A sum of squares for a compass model in a field on an infinite two-leg ladder

Each site has a spin ½ with Pauli matrices X, Y, Z, and a string is a product of these. H is the sum of h over all shifts of the site numbers by multiples of 2. Enclose the ground-state energy per cell, e₀, for
  h = 3Z₁Z₂ + 3X₁X₃ + 3X₂X₄ − 2X₁ − 2X₂

Bounds are rounded outwards (lower ones down, upper ones up). Unless stated otherwise, percentages come from the rounded numbers as printed.

Giving each term its own lowest eigenvalue, e₀ ≥ −13. The aim is to write the energy as a constant plus squares A†A, whose means cannot be negative. H is unchanged by shifts. Average the ground state over them, and write ≃ between operators that then have equal means. In A†A, two strings with real coefficients leave a cross term only if they commute, and a relative factor i reverses that. Take
  A₁ = 4 + 11X₁X₃ − 3X₁ − 2X₃ + X₅ − 5iX₁Y₃Z₄ + 6X₁X₅
    A₁†A₁ = 212 + 100X₁X₃ − 56X₁ − 82X₃ − 28X₅ + 42X₁X₅ − 2X₁X₃X₅ + 110Z₃Z₄ + 128X₃X₅ − 20X₁Z₃Z₄ ≃ 212 + 228X₁X₃ − 166X₁ + 42X₁X₅ − 2X₁X₃X₅ + 110Z₁Z₂ − 20X₁Z₃Z₄
  A₂ = 5 + X₃X₅ + 2Z₅Z₆ − 2X₁X₅ − 2X₂X₆
    A₂² = 38 + 10X₃X₅ + 20Z₅Z₆ − 20X₁X₅ − 20X₂X₆ − 4X₁X₃ − 4X₂X₃X₅X₆ + 8X₁X₂X₅X₆ ≃ 38 + 6X₁X₃ + 20Z₁Z₂ − 20X₁X₅ − 20X₂X₆ − 4X₂X₃X₅X₆ + 8X₁X₂X₅X₆
  A₃ = 5 + 6X₂X₄ − 3X₂ − 3X₄ − 3iZ₁Y₂X₄
    A₃†A₃ = 88 + 78X₂X₄ − 66X₂ − 66X₄ + 36Z₁Z₂ − 18Z₁Z₂X₄ ≃ 88 + 78X₂X₄ − 132X₂ + 36Z₁Z₂ − 18Z₁Z₂X₄
  A₄ = 3 + X₁ + 9Z₃Z₄ + X₆ − iZ₃Y₄ + 5iX₂Z₃Y₄ + 4iZ₃Y₄X₆
    A₄†A₄ = 134 + 6X₁ + 54Z₃Z₄ − 2X₆ + 18X₁Z₃Z₄ + 2X₁X₆ + 18Z₃Z₄X₆ − 18X₄ + 90X₂X₄ + 72X₄X₆ − 10X₂ + 40X₂X₆ ≃ 134 + 6X₁ + 54Z₁Z₂ − 30X₂ + 18X₁Z₃Z₄ + 2X₁X₆ + 18Z₁Z₂X₄ + 162X₂X₄ + 40X₂X₆
Let W = A₁†A₁ + 2A₂² + A₃†A₃ + A₄†A₄, and compare it with the energy term by term:
operator | coefficient in W | in 80h
Z₁Z₂ | 110 + 2·20 + 36 + 54 = 240 | 240
X₁X₃ | 228 + 2·6 = 240 | 240
X₂X₄ | 78 + 162 = 240 | 240
X₁ | −166 + 6 = −160 | −160
X₂ | −132 − 30 = −162 | −160
X₁X₅ | 42 + 2·(−20) = 2 | 0
X₁X₃X₅ | −2 | 0
X₁Z₃Z₄ | −20 + 18 = −2 | 0
X₂X₆ | 2·(−20) + 40 = 0 | 0
X₂X₃X₅X₆ | 2·(−4) = −8 | 0
X₁X₂X₅X₆ | 2·8 = 16 | 0
Z₁Z₂X₄ | −18 + 18 = 0 | 0
X₁X₆ | 2 | 0
1 | 212 + 2·38 + 88 + 134 = 510 | 0
So 80h ≃ W − 510 + 2X₂ − 2X₁X₅ + 2X₁X₃X₅ + 2X₁Z₃Z₄ + 8X₂X₃X₅X₆ − 16X₁X₂X₅X₆ − 2X₁X₆. As ⟨W⟩ ≥ 0 and no string's mean exceeds 1 in size, e₀ ≥ (−510 − 2 − 2 − 2 − 2 − 8 − 16 − 2)/80 = −34/5 = −6.8.

For an upper bound, start from the uniform mixture with X₁X₃ = X₂X₄ = X₃X₅ = X₄X₆ = −1, repeated every four sites. With c = cos θ and s = sin θ, U = exp(iθG/2) has U†PU = cP + i·sPG if P anticommutes with G. Apply U, with all its repeats, in turn for
  G = X₃Y₅Z₆, c₁ = 24/25, s₁ = 7/25
  G = Z₃Y₄X₆, c₂ = 40/41, s₂ = 9/41
Only products of the fixed strings have nonzero means in the starting state, so ⟨Z₁Z₂⟩ = −s₁c₂ = −56/205, ⟨X₁X₃⟩ = ⟨X₂X₄⟩ = ⟨X₃X₅⟩ = ⟨X₄X₆⟩ = −c₁c₂ = −192/205, ⟨X₁⟩ = ⟨X₂⟩ = ⟨X₃⟩ = ⟨X₄⟩ = 0, ⟨Z₃Z₄⟩ = −c₁s₂ = −216/1025. The terms of h and of its shift by 2 give e₀ ≤ [3·(−56/205) + 3·(−192/205) + 3·(−192/205) + 3·(−216/1025) + 3·(−192/205) + 3·(−192/205)]/2 = −6504/1025 ≤ −6.3453.

Hence −6.8 ≤ e₀ ≤ −6.3453, a gap of 7.2% of the trial energy's depth below the spectrum's mean (at 0). A ring of 12 sites gives −6.432 (uncertified). Of the unrounded lower bound's slack in that ring, in shares rounded to add up, the squares in turn hold 28%, 15%, 16%, 17%, and the leftover terms 24%.